Certified bond orders and spin correlations of a C₁₂H₁₂ hydrocarbon with one octagon in the Hubbard model

The molecule is C₁₂H₁₂, with the SMILES C=CC1=CC=CC=CC(C=C)=C1. Its 12 carbons, numbered in that order, have one π orbital each, and the 12 bonds are 1–2–…–11, 3–12 and 9–12. The Hamiltonian is H = −Σ tᵢⱼhᵢⱼ + U Σ nᵢ↑nᵢ↓, where hᵢⱼ = Σσ (c†ᵢσ cⱼσ + h.c.) hops along a bond. The hopping tᵢⱼ is 1.1 on 1–2 and 10–11, 0.9 on 2–3 and 9–10, and 1 on the other bonds, with U = 2.

Consider the lowest state of this finite lattice model with 12 π electrons and total spin S = Sᶻ = 0, or the equal mixture if there are several. We bound its expectation values of 11 local operators X, such as h₁₂, n₁↑n₁↓ and S₁·S₂. A bond's order is ⟨hᵢⱼ⟩/2.

Bounds are rounded outwards (lower ones down, upper ones up). Ratios and percentages come from the printed numbers.

The Hückel levels are ±2.165, ±1.706, ±1.585, ±1.054, ±0.907 and 0 (twice), so 12 free electrons leave an open shell, with two in the two orbitals at 0. A Lanczos vector of spin 0 over 853,776 determinants shows that the lowest singlet has ⟨H⟩ ≤ −10.0381, against −9.2733 for the best determinant found, a correlation energy of 0.7648. So that singlet's ⟨X⟩ lies between the least and greatest values over all moments that obey its ceiling on ⟨H⟩, make ⟨A†B⟩ a positive semidefinite matrix, and have ⟨A†Z⟩ = 0 for Z = Σnᵢ − 12 and the total Sᶻ and S⁺. They are also invariant under spin rotations, particle–hole conjugation and the symmetry (1↔11, 2↔10, 3↔9, 4↔8, 5↔7). A and B run over 1, cᵢσ, nᵢ, nᵢ↑nᵢ↓, cᵢ↑cᵢ↓ and the spins Sᵢ and the families below, together with adjoints, spin-rotated images and i ↔ j.

level | added | moments | ⟨H⟩ ≥ | room under the ceiling | room/correlation energy | seconds for all X
1 | nᵢ↓cᵢ↑ on the 12 atoms | 218 | −10.7259 | 0.6878 | 90% | 2.8
2 | Sᶻᵢcⱼ↑ + S⁻ᵢcⱼ↓ on the 12 bonds; Sᶻᵢcₖ↑ + S⁻ᵢcₖ↓ on the 14 pairs i, k two bonds apart | 764 | −10.2470 | 0.2089 | 27% | 18
3 | c†ᵢσ cⱼσ′ and cᵢσ cⱼσ′ on the 12 bonds; c†ⱼ↓cᵢ↑cᵢ↓ on the 12 bonds; nᵢcⱼ↑ on the 12 bonds | 1866 | −10.2137 | 0.1756 | 23% | 150
4 | stationarity conditions, ⟨[H, A†B]⟩ = 0, true of any eigenstate, for A and B of the form cᵢ↑ or nᵢ↓cᵢ↑ | 1866 | −10.2077 | 0.1696 | 22% | 130

Each end of each interval on ⟨X⟩ has its own verified certificate.

X | level 1 | level 2 | level 3 | level 4 | symmetry-averaged trial state
h₁₂ | [0.88, 1.98] | [1.28, 1.90] | [1.333, 1.889] | [1.497, 1.750] | 1.685
h₂₃ | [0.04, 1.45] | [0.34, 1.16] | [0.361, 1.110] | [0.554, 0.896] | 0.726
h₃₄ | [0.24, 1.65] | [0.63, 1.42] | [0.690, 1.383] | [0.841, 1.222] | 1.046
h₃,₁₂ | [0.36, 1.41] | [0.71, 1.33] | [0.762, 1.307] | [0.906, 1.222] | 1.086
h₄₅ | [0.38, 1.77] | [0.77, 1.54] | [0.807, 1.501] | [0.961, 1.352] | 1.171
h₁₂ − h₂₃ | [−0.40, 1.85] | [0.21, 1.49] | [0.301, 1.469] | [0.614, 1.190] | 0.959
n₁↑n₁↓ | [0.02, 0.33] | [0.079, 0.223] | [0.084, 0.218] | [0.128, 0.166] | 0.149
n₃↑n₃↓ | [0.05, 0.34] | [0.109, 0.237] | [0.114, 0.234] | [0.151, 0.212] | 0.174
S₁·S₂ | [−0.68, 0.68] | [−0.57, −0.28] | [−0.558, −0.311] | [−0.480, −0.377] | −0.449
S₂·S₃ | [−0.64, 0.64] | [−0.27, 0.04] | [−0.241, 0.031] | [−0.179, 0.002] | −0.087
S₄·S₆ | [−0.67, 0.67] | [−0.08, 0.16] | [−0.053, 0.146] | [−0.043, 0.134] | 0.072

Level 2 proves that bond 1–2 has a higher order than 2–3. No level proves that the spins on atoms 4 and 6 are ferromagnetically correlated, as in the trial state. Subtracting level 4's intervals of h₁₂ and h₂₃ would give [0.601, 1.196], 1.03 times as wide as bounding the difference itself. Stationarity narrows the intervals by 11% for S₄·S₆ up to 72% for n₁↑n₁↓.

A worse trial state raises the ceiling. At level 3 the interval for h₂₃ then grows like this:

ceiling raised by | room | interval | width/√room
0 | 0.1756 | [0.361, 1.110] | 1.8
0.2 | 0.3756 | [0.183, 1.268] | 1.8
0.5 | 0.6756 | [−0.006, 1.426] | 1.7
3 | 3.1756 | [−0.876, 1.930] | 1.6

From the first row to the third, the width goes as the room to the power 0.48, near the ½ expected if the least energy at fixed ⟨X⟩ is quadratic in ⟨X⟩.